Cutting a 16-site piece of the square lattice into fragments: lower bounds in the extended Hubbard model

The sites, with one orbital each, lie on a square grid:

 1   2   3   4
 5   6   7   8
     9  10  11  12
    13  14  15  16

The 23 nearest-neighbour bonds are 1–2–3–4, 5–6–7–8, 9–10–11–12, 13–14–15–16, 1–5, 2–6, 3–7, 4–8, 6–9, 7–10, 8–11, 9–13, 10–14, 11–15 and 12–16. The Hamiltonian is H = −t Σ hᵢⱼ + U Σ nᵢ↑nᵢ↓ + V Σ (nᵢ − 1)(nⱼ − 1), where hᵢⱼ = Σσ (c†ᵢσ cⱼσ + h.c.) hops along a bond. Here t = 1, U = 8 and V = 2 on the bonds, so energies are in units of t.

We bound E₀, the lowest energy of this finite lattice model with 15 electrons, using interacting pieces of at most six sites.

Bounds are rounded outwards (lower ones down, upper ones up, after a tiny safety margin that can shift even round values). Gaps and percentages come from the printed numbers.

From above, the best determinant found gives −7.892 and a matrix-product state of bond dimension 200 gives E₀ ≤ −9.742, with a hopping energy of −15.0. For a lower bound, put xᵢ = nᵢ − 1 and qᵢ = xᵢ²/2. Since Σxᵢ = −1, the on-site terms equal 8Σqᵢ − 4, and any multiple μ(Σxᵢ + 1) can be subtracted. If H is cut into pieces, E₀ is at least the sum of their lowest eigenvalues, each taken over all electron numbers N and spins S (Anderson's bound).

Start with the bonds. Each term is shared equally among those of the 23 pieces that contain it. Here μ = −4.2, which leaves a constant of 0.2. Like pieces share a row.

piece | how many | N, S | energy ≥
−h₁₂ + 4q₁ + (8/3)q₂ + 2.1x₁ + 1.4x₂ + 2x₁x₂ | 6 | 2, 0 | −1.503
−h₁₅ + 4(q₁ + q₅) + 2.1(x₁ + x₅) + 2x₁x₅ | 2 | 2, 0 | −1.237
−h₂₃ + (8/3)(q₂ + q₃) + 1.4(x₂ + x₃) + 2x₂x₃ | 2 | 2, 0 | −1.695
−h₂₆ + (8/3)q₂ + 2q₆ + 1.4x₂ + 1.05x₆ + 2x₂x₆ | 8 | 2, 0 | −1.866
−h₅₆ + 4q₅ + 2q₆ + 2.1x₅ + 1.05x₆ + 2x₅x₆ | 2 | 2, 0 | −1.725
−h₆₇ + 2(q₆ + q₇) + 1.05(x₆ + x₇) + 2x₆x₇ | 3 | 2, 0 | −2.001

So E₀ ≥ 0.2 − 6×1.503 − 2×1.237 − 2×1.695 − 8×1.866 − 2×1.725 − 3×2.001 = −39.063. The pieces' ground states disagree: ⟨q₅⟩ is 0.138 in {1, 5} but 0.230 in {5, 6} (the symmetry-averaged trial state has 0.067). Moving a little of a term to the piece where it contributes the higher energy raises the sum.

The next table tunes the shares, then adds a free-electron piece that spans the whole graph (its minimum is −Σ|one-electron levels|), and then lets overlapping pieces trade terms Sᵢ·Sⱼ, xᵢxⱼ and longer hops that cancel in the sum. Each entry has its own tuned μ.

pieces | how many | sites in each | equal | tuned | free piece | trades | gap/hopping energy | seconds
bonds | 23 | 2 | −38.90 | −37.84 | −20.59 | −20.59 | 72% | 1.5
stars (a site and its neighbours) | 16 | 3–5 | −19.44 | −15.14 | −15.14 | −14.89 | 34% | 6.3
connected triples | 48 | 3 | −24.62 | −21.41 | −18.48 | −17.93 | 55% | 8.0
squares | 8 | 4 | −16.87 | −15.27 | −15.27 | −15.19 | 36% | 1.6
connected sets of four | 101 | 4 | −23.70 | −14.65 | −14.65 | −14.17 | 30% | 110
fused squares (joined in pairs where they share a bond) | 9 | 6 | −14.81 | −12.49 | −12.49 | −12.41 | 18% | 22

For the fused squares, the three steps remove 46%, 0% and 2% of the equal shares' gap.

Here is a whole certificate on the fused squares, with the shares from the column “tuned” rounded. Here μ = −2.5, which leaves a constant of −1.5. Three pieces are left with no terms. Copies are images under the twofold symmetry of H. A piece's slack is its mean in the symmetry-averaged trial state less its bound.

piece | copies | N, S | energy ≥ | slack
−(h₁₂ + h₁₅ + h₂₆ + h₅₆) − 0.7h₂₃ − 0.3h₃₇ − 0.4h₆₇ + 8(q₁ + q₅) + 7.1q₂ + 2.5q₃ + 4.2q₆ + 1.9q₇ + 2.5(x₁ + x₅) + 2.2x₂ + x₃ + 1.5x₆ + 0.6x₇ + 2(x₁x₂ + x₁x₅ + x₅x₆) + 1.2x₂x₃ + 1.9x₂x₆ + 0.7x₃x₇ + 1.1x₆x₇ | 2 | 5, 1/2 | −2.484 | 0.438
−0.3(h₂₃ + h₃₇) − 0.5h₃₄ − 0.2h₄₈ − 0.1h₇₈ + 0.9q₂ + 3.4q₃ + 2.7q₄ + 0.1q₆ + 0.4(q₇ + q₈) + 0.3x₂ + 0.7(x₃ + x₄) + 0.1x₇ + 0.2x₈ + 0.8x₂x₃ + 0.1(x₂x₆ + x₆x₇) + x₃x₄ + 0.4x₃x₇ + 0.2(x₄x₈ + x₇x₈) | 2 | 6, 0 or 6, 1 | −0.722 | 0.207
−0.5(h₃₄ + h₇,₁₀) − 0.4h₃₇ − 0.8h₄₈ − 0.9h₇₈ − h₈,₁₁ − 0.6h₁₀,₁₁ + 2.1q₃ + 5.3q₄ + 3.4q₇ + 7.6q₈ + 2.3q₁₀ + 3.7q₁₁ + 0.8x₃ + 1.8x₄ + 1.1x₇ + 2.3x₈ + 0.7x₁₀ + x₁₁ + x₃x₄ + x₇x₁₀ + 0.9x₃x₇ + 1.8(x₄x₈ + x₇x₈) + 2x₈x₁₁ + 0.8x₁₀x₁₁ | 2 | 5, 1/2 | −2.342 | 0.782

So E₀ ≥ −1.5 − 2×2.484 − 2×0.722 − 2×2.342 = −12.596. The slacks of all copies add up to 2.854, which is this certificate's gap, and 55% of that lies in the piece on {3, 4, 7, 8, 10, 11} and its image. The best entry in the table of all the cuts gives −12.41 ≤ E₀ ≤ −9.742.